Frustrating spins 3/2 on a 7-site fragment of the triangular lattice

All 7 sites have spin s = 3/2. H = Σ J Sᵢ·Sⱼ over 10 bonds:
J = 3 on 2–3, 2–4, 3–5, 4–5, 4–7
J = 2 on 1–3, 3–6
J = x on 1–2, 2–5, 5–6
As x rises from 0, bound the first point x* at which the ground state's total spin changes.

Bounds are rounded outwards (lower ones down, upper ones up), and the intercepts and slopes of the states' lines are rounded up. Percentages come from the printed bounds.

Write H = A + xB. For x ≤ 0, Lieb–Mattis applies to the sublattices {1,2,5,6,7} and {3,4}, of spins 5×3/2 = 15/2 and 2×3/2 = 3, so S = 9/2. Let E be the lowest energy with S = 9/2, and F that of the other 10 sectors. Certified diagonalization (0.1 s) gives, at x = 0:
S | multiplets | energy ≥ | slope ⟨B⟩ ≤
1/2 | 210 | −39.771 | 1.238
3/2 | 364 | −42.453 | 2.570
5/2 | 426 | −45.209 | 3.760
7/2 | 400 | −47.962 | 5.249
9/2 | 315 | −50.515 | 6.504
11/2 | 210 | −40.680 | 6.358
13/2 | 119 | −28.727 | 6.257
15/2 | 56 | −14.573 | 6.229
The 3 sectors left out have energy ≥ 1.950.

Split B into solvable pieces, with S(…) summing spins:
  0.5 S₂·S(1,5) ≥ −0.5×(3/2)×(3 + 1) = −3; likewise S₅·S(2,6)
  0.5 S₁·S₂ ≥ −0.5×(3/2)×(3/2 + 1) = −1.875; likewise S₅·S₆
Pairs in several pieces get their full J: 2×0.5 = 1 on 1–2, 2–5 (and pairs equivalent by symmetry). So B ≥ −2×3 − 2×1.875 = −9.75. By Weyl, F ≥ −47.962 − 9.75x while E's state at x = 0 gives E ≤ −50.514 + 6.504x, so x* ≥ 2.552/16.254 ≥ 0.157.

E and F are concave, so they lie above their chords and below their states' lines ⟨A⟩ + x⟨B⟩. The spin holds while one of E's lines is under F's chords, and has changed once one of F's lines is under E's chords. A coarse scan first finds the spin changed at x = 2, so start there.
x = 2: E ≥ −37.916 with line −49.71 + 5.898x, and F ≥ −42.616 (S = 3/2) with line −36.796 − 2.909x.
  −50.514 + 6.504x minus F's chord is −2.552 at 0 and 5.11 at 2, so x* ≥ 2×2.552/7.662 ≥ 0.66.
  −36.796 − 2.909x minus E's chord is 13.719 at 0 and −4.698 at 2, so x* ≤ 2×13.719/18.417 ≤ 1.49.
x = 1: E ≥ −44.081 with line −50.422 + 6.343x, and F ≥ −43.421 (S = 7/2) with line −47.288 + 3.868x.
  [0, 1] is safe: at worst, at 1, −44.079 < −43.421.
  −50.422 + 6.343x minus F's chord is −0.658 at 1 and 4.88 at 2, so x* ≥ 1 + 1×0.658/5.538 ≥ 1.11.
  −47.288 + 3.868x minus E's chord is 0.661 at 1 and −1.636 at 2, so x* ≤ 1 + 1×0.661/2.297 ≤ 1.29.
x = 1.4: E ≥ −41.566 with line −50.28 + 6.225x, and F ≥ −42.161 (S = 5/2) with line −42.808 + 0.463x.
  −50.28 + 6.225x minus F's chord is −0.634 at 1 and 0.596 at 1.4, so x* ≥ 1 + 0.4×0.634/1.23 ≥ 1.206.
  −47.288 + 3.868x minus E's chord is 0.661 at 1 and −0.3068 at 1.4, so x* ≤ 1 + 0.4×0.661/0.9678 ≤ 1.274.
x = 1.25: E ≥ −42.504 with line −50.346 + 6.275x, and F ≥ −42.49 (S = 7/2) with line −46.969 + 3.584x.
  [1, 1.25] is safe: at worst, at 1.25, −42.502 < −42.490.
  −50.346 + 6.275x minus F's chord is −0.01225 at 1.25 and 0.6 at 1.4, so x* ≥ 1.25 + 0.15×0.01225/0.61225 ≥ 1.2530.
  −46.969 + 3.584x minus E's chord is 0.015 at 1.25 and −0.3854 at 1.4, so x* ≤ 1.25 + 0.15×0.015/0.4004 ≤ 1.2557.

So 1.2530 ≤ x* ≤ 1.2557. The width is 0.22% of the lower end, and Weyl's bound reached 13% of that end. To first order in x, S = 5/2 would cross at (−45.209 + 50.515)/(6.504 − 3.76) ≈ 1.93. Classical spins start to cant near 1.20. Further diagonalization finds a ground state with S = 7/2 at x = 1.26; S = 3/2 at x = 2; S = 1/2 at x = 3, 4, 6 and 10; S = 3/2 at x = 20.